Handy–Bessis bounds for a superconducting island with Josephson energy 6 sin 2φ + 8 cos 3φ + 15 sin 3φ

A superconducting island has H = 4n² + V in units of its charging energy e²/2C, with V = 6 sin 2φ + 8 cos 3φ + 15 sin 3φ. The phase φ has period 2π, and n = −i d/dφ counts Cooper pairs, with no cut-off. V has a local minimum of −22.9 at φ ≈ −0.700; a local minimum of −15.5 at φ ≈ 1.49; a local minimum of −13.3 at φ ≈ −2.85; a local maximum of 11.1 at φ ≈ 2.47; a local maximum of 19.3 at φ ≈ −1.80; a local maximum of 21.2 at φ ≈ 0.414. Bound the lowest level, E₀.

Bounds, including derived ones, are rounded outwards (lower ones down, upper ones up). Widths come from the printed numbers.

The lowest state has no node, so cₜ = ∫ψ cos tφ dφ and sₜ = ∫ψ sin tφ dφ are the moments of a positive measure. For a test function h, (H − E)h = R with
  R = −4h″ + (6 sin 2φ + 8 cos 3φ + 15 sin 3φ − E)h.
At E = E₀, ∫Rψ dφ = 0. Taking h = cos tφ and sin tφ gives
  4cₜ₊₃ + [4t² − E]cₜ + 4cₜ₋₃ + 7.5sₜ₊₃ + 3sₜ₊₂ − 3sₜ₋₂ − 7.5sₜ₋₃ = 0
  −7.5cₜ₊₃ − 3cₜ₊₂ + 3cₜ₋₂ + 7.5cₜ₋₃ + 4sₜ₊₃ + [4t² − E]sₜ + 4sₜ₋₃ = 0
With c₀ = 1, in terms of E, c₁, s₁, c₂, s₂ and c₃,
  s₃ = (E − 6s₂ − 8c₃)/15
  s₄ = (−6E − 168c₁ + 30Ec₁ − 154s₁ + 16Es₁ − 240c₂ − 125s₂ + 96c₃)/289
  c₄ = (−16E + 130c₁ + 80Ec₁ + 360s₁ − 150Es₁ + 805c₂ − 1104s₂ − 322c₃)/1445
  s₅ = (−69360 + 1932E − 264960c₁ − 9660Ec₁ − 146065s₁ − 14400Es₁ − 546960c₂ + 43350Ec₂ − 366662s₂ + 23120Es₂ − 58656c₃)/417605
  c₅ = (26010 + 576E + 52253c₁ − 2880Ec₁ − 68448s₁ + 1932Es₁ − 76954c₂ + 4624Ec₂ + 164592s₂ − 8670Es₂ + 1188c₃)/83521

Their Toeplitz matrix must be positive. Where that fails, some h has R > 0, which the integral above forbids at E₀. The table has the best bounds found as more moments are used, each with an exactly checked h. Diagonalization guides the search for E. The interval's width is relative to the first excitation energy, E₁ − E₀ ≈ 4.64.

moments up to | matrix size | E₀ | width | seconds
harmonic 4 | 5 | [−21.1, 16.9] | 8.2 | 0.04
harmonic 6 | 7 | [−11.4, 0.3] | 2.5 | 0.03
harmonic 8 | 9 | [−8.7, −4.2] | 0.97 | 0.06
harmonic 10 | 11 | [−6.95, −6.28] | 0.14 | 0.09
harmonic 12 | 13 | [−6.656, −6.586] | 0.015 | 0.1
harmonic 14 | 15 | [−6.6244, −6.6184] | 0.0013 | 0.2
harmonic 16 | 17 | [−6.62158, −6.62120] | 8.2×10⁻⁵ | 0.2
harmonic 20 | 21 | [−6.62138908, −6.62138823] | 1.8×10⁻⁷ | 0.4

Perturbation theory about the free island multiplies its lowest state by 1 + h₁ + h₂ + …, with
  h₁ = (−27 sin 2φ − 16 cos 3φ − 30 sin 3φ)/72
  h₂ = (1053000 cos φ − 561600 sin φ − 18225 cos 4φ − 42120 cos 5φ + 22464 sin 5φ − 16100 cos 6φ + 24000 sin 6φ)/1036800
Its energy term vanishes at order 3. Its partial sums, of the terms as rounded, compare with the best bounds on E₀ as follows.

order | energy term | sum | (sum − nearer bound)/(E₁ − E₀)
0 and 1 | 0 | 0 | 1.4
2 | −185/36 ≈ −5.139 | −5.139 | 0.32
4 | ≈ −1.887 | −7.026 | −0.087
5 | −3675/2048 ≈ −1.794 | −8.820 | −0.47
6 | ≈ −0.809 | −9.629 | −0.65

Let E* be the lowest level for V = 6 sin 2φ + 4 cos 3φ + 15 sin 3φ. With test functions h,
  R = −4h″ + (6 sin 2φ + 4 cos 3φ + 15 sin 3φ − E)h
  2cₜ₊₃ + [4t² − E]cₜ + 2cₜ₋₃ + 7.5sₜ₊₃ + 3sₜ₊₂ − 3sₜ₋₂ − 7.5sₜ₋₃ = 0
  −7.5cₜ₊₃ − 3cₜ₊₂ + 3cₜ₋₂ + 7.5cₜ₋₃ + 2sₜ₊₃ + [4t² − E]sₜ + 2sₜ₋₃ = 0
  s₃ = (E − 6s₂ − 4c₃)/15
  s₄ = (−6E − 144c₁ + 30Ec₁ − 122s₁ + 8Es₁ − 120c₂ − 173s₂ + 48c₃)/241
  c₄ = (−8E + 290c₁ + 40Ec₁ + 480s₁ − 150Es₁ + 1045c₂ − 552s₂ − 418c₃)/1205
Moments up to harmonic 20 put E* in [−5.74558945, −5.74558887], and E* − E₀ in [0.87579878, 0.87580021].